Free energy of the Ising model with four-spin terms on the square lattice

The infinite square lattice has a site at each integer (x,y). Bonds join sites that differ by (1,0) or (0,1). Each site has a spin + or −, and δᵢⱼ is 1 for equal spins and 0 otherwise. Likewise tᵢⱼₖₗ = 1 marks four spins whose product is +. The Boltzmann weight has a factor 2^δᵢⱼ for each bond and (3/2)^(tᵢⱼₖₗ) for each set of four sites that form a ring of bonds. Bound κ = lim Z^(1/N), where Z sums these weights on a rectangle of N sites with free boundaries. The free energy per site is −kT ln κ.

Bounds are rounded outwards (lower ones down, upper ones up), and the gaps between them come from the printed numbers.

Let λₙ and μₙ be the growth factors of Z per row on an open strip and on a cylinder, with rows of n sites. Building Z column by column instead uses a matrix S that is symmetric, because the weights are mirror symmetric. It is also positive semidefinite, by Schur's product theorem, since the matrix of weights along a bond of a row and that between the left and right sides of a plaquette are. Rayleigh's principle for S, with half of a strip as trial vector, gives κ^(n−m) ≥ λₙ/λₘ for any m < n, and tr Sⁿ gives κⁿ ≤ μₙ (Calkin–Wilf).

Each growth factor is the top eigenvalue of a transfer matrix T. Rows equivalent under spatial symmetry or exchanging + with − form one class. Entry (i, j) sums the weights of all rows of class j that can follow one of class i.

Strip of 1, on + alone: λ₁ = 3.
Strip of 2, on ++, +−: 2T = [30 8; 16 15], so λ₂ = (45 + √737)/4 ≈ 18.037.
Cylinder of 2, joined both ways round, on ++, +−: 4T = [180 16; 64 45], so μ₂ = (225 + √22321)/8 ≈ 46.800.
Strip of 3, on +++, ++−, +−+: 4T = [324 144 24; 144 210 36; 96 144 81] maps (56, 40, 31) to (24648, 17580, 13647), so 17580/40 ≤ 4λ₃ ≤ 13647/31. Numerically, λ₃ ≈ 109.99.
Cylinder of 3, on +++, ++−: 4T = [972 216; 288 387], so μ₃ = (1359 + 9√7297)/8 ≈ 265.98.
Strip of 4, on ++++, +++−, ++−+, ++−−, +−+−, +−−+: 8T = [3672 1440 480 576 64 192; 1440 2220 416 480 120 360; 960 832 1110 720 180 240; 1152 960 720 1836 96 128; 512 960 720 384 459 288; 768 1440 480 256 144 918] maps (56, 39, 29, 36, 22, 28) to (303232, 209284, 154998, 194624, 118978, 151176), so 154998/29 ≤ 8λ₄ ≤ 303232/56. Numerically, λ₄ ≈ 674.53.
Cylinder of 4, on ++++, +++−, ++−−, +−+−: 16T = [22032 5760 2304 128; 5760 8324 2880 360; 4608 5760 6020 288; 2048 5760 2304 1377] maps (27, 11, 10, 6) to (682032, 278044, 249704, 149958), so 249704/10 ≤ 16μ₄ ≤ 278044/11. Numerically, μ₄ ≈ 1577.9.
Cylinder of 5, on +++++, ++++−, +++−−, ++−+−: 16T = [128304 38880 25920 2880; 31104 47052 28224 6336; 20736 28224 52236 5688; 9216 25344 22752 14499] maps (15, 6, 5, 3) to (2296080, 909000, 758628, 447561), so 447561/3 ≤ 16μ₅ ≤ 2296080/15. Numerically, μ₅ ≈ 9541.9.

Each eigenvalue lies between a Rayleigh quotient and the largest ratio (Tv)ᵢ/vᵢ of a positive vector (Collatz–Wielandt), and what follows uses those enclosures unrounded, or the exact values. The table skips some odd n, takes the best m, and gives the least gap so far in ln κ over the estimated entropy, Δ ≈ 0.25 per site.
n | m | κ ≥ | κ ≤ | gap/Δ | time
2 | 1 | 6.0123 | 6.8411 | 52% | <0.01 s
3 | 2 | 6.0977 | 6.4311 | 21% | <0.01 s
4 | 3 | 6.1328 | 6.3026 | 11% | <0.01 s
5 | 4 | 6.1494 | 6.2507 | 6.5% | <0.01 s
6 | 5 | 6.1581 | 6.2255 | 4.4% | <0.01 s
8 | 7 | 6.1664 | 6.2027 | 2.3% | <0.01 s
10 | 9 | 6.1700 | 6.1929 | 1.5% | 0.01 s
12 | 11 | 6.1719 | 6.1877 | 1.0% | 0.05 s
14 | 13 | 6.1730 | 6.1847 | 0.76% | 0.2 s
16 | 15 | 6.1737 | 6.1827 | 0.58% | 0.9 s

Altogether 1.8202 ≤ ln κ ≤ 1.8218. With all weights raised to the powers 1 ∓ 0.1, μ₁₆ gives κ ≤ 5.3298 and κ ≤ 7.2887. As ln κ is convex in that power, chords to κ ≥ 6.1737 bound its slope, the mean log weight per site: 1.46 ≤ ⟨ln w⟩ ≤ 1.67. So the entropy has 0.15 ≤ ln κ − ⟨ln w⟩ ≤ 0.37.